Local energies of the spin-½ Heisenberg strip of corner-sharing triangles with pendant spins

Each cell n ∈ ℤ has spins aₙ, bₙ and cₙ of length ½ (ħ = 1), and

H = Σₙ [aₙ·bₙ + bₙ·aₙ₊₁ − aₙ·aₙ₊₁ + 0.5 bₙ·cₙ].

Bound the ground-state energy per cell, e, by Barta's inequality with Jastrow functions.

Bounds are rounded outwards (lower ones down, upper ones and ⟨H⟩ up). Gaps come from the printed bounds.

Turning every bₙ by π about z leaves no positive off-diagonal element. The ground state is then nonnegative, so for any ψ > 0, e is an average of the local energy Hψ/ψ per cell over configurations, and at least its minimum. A pattern lists the sites in the order a₁, b₁, c₁, a₂, … and repeats.

For ψ = 1 the local energy is 0.375 on ↑↑↑, −0.125 on ↑↑↓, −2.125 on ↑↓↑, −1.625 on ↑↓↓ and −1.875 on ↑↓↑↑↓↓, and a search of all patterns finds nothing lower than −2.125.

For ψ = Πₙ u^(2 aᶻₙbᶻₙ) v^(2 bᶻₙcᶻₙ), lowering aᶻₙ and raising bᶻₙ multiplies ψ by v^(2cᶻₙ); lowering bᶻₙ and raising aᶻₙ₊₁, by u^(−2aᶻₙ + 2bᶻₙ₊₁) v^(−2cᶻₙ); lowering aᶻₙ and raising aᶻₙ₊₁, by u^(−2bᶻₙ + 2bᶻₙ₊₁); lowering bᶻₙ and raising cᶻₙ, by u^(−2aᶻₙ) (with the values before the move).

pattern | local energy | at u = 7/9, v = 7/9
↑↑↑ | 0.375 | 0.3750
↑↑↓ | 0.125 − 0.25u⁻¹ | −0.1964
↑↓↑ | −0.875 − 0.5(v + u²v) − 0.25u | −1.6936
↑↓↓ | −0.625 − 0.5(v⁻¹ + u²v⁻¹) | −1.6567
↑↑↑↓↓↓ | 0.375 − 0.5(u⁻²v⁻¹ + u⁻²) | −1.5142
↑↑↓↓↓↑ | 0.125 − 0.5(u⁻² + u⁻²v) − 0.25u⁻¹ | −1.6658
↑↓↑↑↓↓ | −0.75 − 0.25(v⁻¹ + v + u²v⁻¹ + u²v) − 0.125u | −1.6752

Each piece of the local energy depends on at most five consecutive spins, so a configuration is a path through overlapping words, and the lowest is a cycle. The table shows a few, including the lowest from a search of them all, the pattern ↑↓↑, so e ≥ −1.6936.

For ψ = Πₙ u^(2 (aᶻₙbᶻₙ + bᶻₙaᶻₙ₊₁)) v^(2 bᶻₙcᶻₙ) w^(2 cᶻₙbᶻₙ₊₁), lowering aᶻₙ and raising bᶻₙ multiplies ψ by u^(−2bᶻₙ₋₁ + 2aᶻₙ₊₁) v^(2cᶻₙ) w^(2cᶻₙ₋₁); lowering bᶻₙ and raising aᶻₙ₊₁, by u^(−2aᶻₙ + 2bᶻₙ₊₁) v^(−2cᶻₙ) w^(−2cᶻₙ₋₁); lowering aᶻₙ and raising aᶻₙ₊₁, by u^(−2bᶻₙ₋₁ + 2bᶻₙ₊₁); lowering bᶻₙ and raising cᶻₙ, by u^(−2aᶻₙ − 2aᶻₙ₊₁) w^(−2cᶻₙ₋₁ + 2bᶻₙ₊₁).

pattern | local energy | at u = 11/15, v = 17/23, w = 23/24
↑↑↑ | 0.375 | 0.3750
↑↑↓ | 0.125 − 0.25u⁻²w² | −0.3019
↑↓↑ | −0.875 − 0.25u²w² − u²vw | −1.3794
↑↓↓ | −0.625 − u²v⁻¹w⁻¹ | −1.38422
↑↑↓↓↓↑ | −0.375 − 0.5u⁻²vw⁻¹ − 0.25w⁻² | −1.3643
↑↓↑↑↓↓ | −0.75 − 0.5(u²v⁻¹w + u²vw⁻¹) − 0.125u² | −1.3732

With words of seven spins, the search finds no cycle below the pattern ↑↓↓, so e ≥ −1.3843.

A matrix-product state of bond dimension 32 gives e ≤ −1.197. Each row below optimizes one factor for every product of z components of its type and of even degree. Distances count places in the order above. The factors printed above were simplified, so a row of the same type can do better. A gap is the distance to −1.197 as a fraction of |e| ≈ 1.197.

products | factors | e ≥ | gap | some lowest patterns | ⟨H⟩ in ψ | time
pairs, distance ≤ 1 | 3 | −1.663 | 39% | ↑↓↑, ↑↓↓, ↓↑↓ | −1.012 | 0.01 s
pairs, distance ≤ 2 | 6 | −1.375 | 15% | ↑↓↑, ↑↓↓, ↓↑↓ | −1.130 | 0.02 s
pairs, distance ≤ 3 | 9 | −1.363 | 14% | ↑↓↑, ↑↓↓, ↓↑↓ | −1.128 | 0.03 s
pairs, distance ≤ 4 | 12 | −1.327 | 11% | ↑↓↑, ↑↓↓, ↓↑↑ | −1.141 | 0.2 s
pairs, distance ≤ 5 | 15 | −1.292 | 7.9% | ↑↓↑, ↓↑↓, ↑↓↑↑↓↓ | −1.160 | 1 s
degree ≤ 4, distance ≤ 3 | 12 | −1.358 | 13% | ↑↓↑, ↑↓↓, ↓↑↓ | −1.141 | 0.1 s
degree ≤ 4, distance ≤ 4 | 24 | −1.306 | 9.1% | ↑↓↑, ↑↓↓, ↓↑↑ | −1.152 | 0.7 s

So local energies and that state give −1.292 ≤ e ≤ −1.197. The lower bound comes from the optimized factors of the row “pairs, distance ≤ 5”, by a separate certificate that is not printed. For comparison, locally translation-invariant density matrices on eleven spins give e ≥ −1.209 (0.9 s), a gap of 0.012, which is 7.9 times narrower than the 0.095 of local energies. Altogether, with those density matrices, −1.209 ≤ e ≤ −1.197.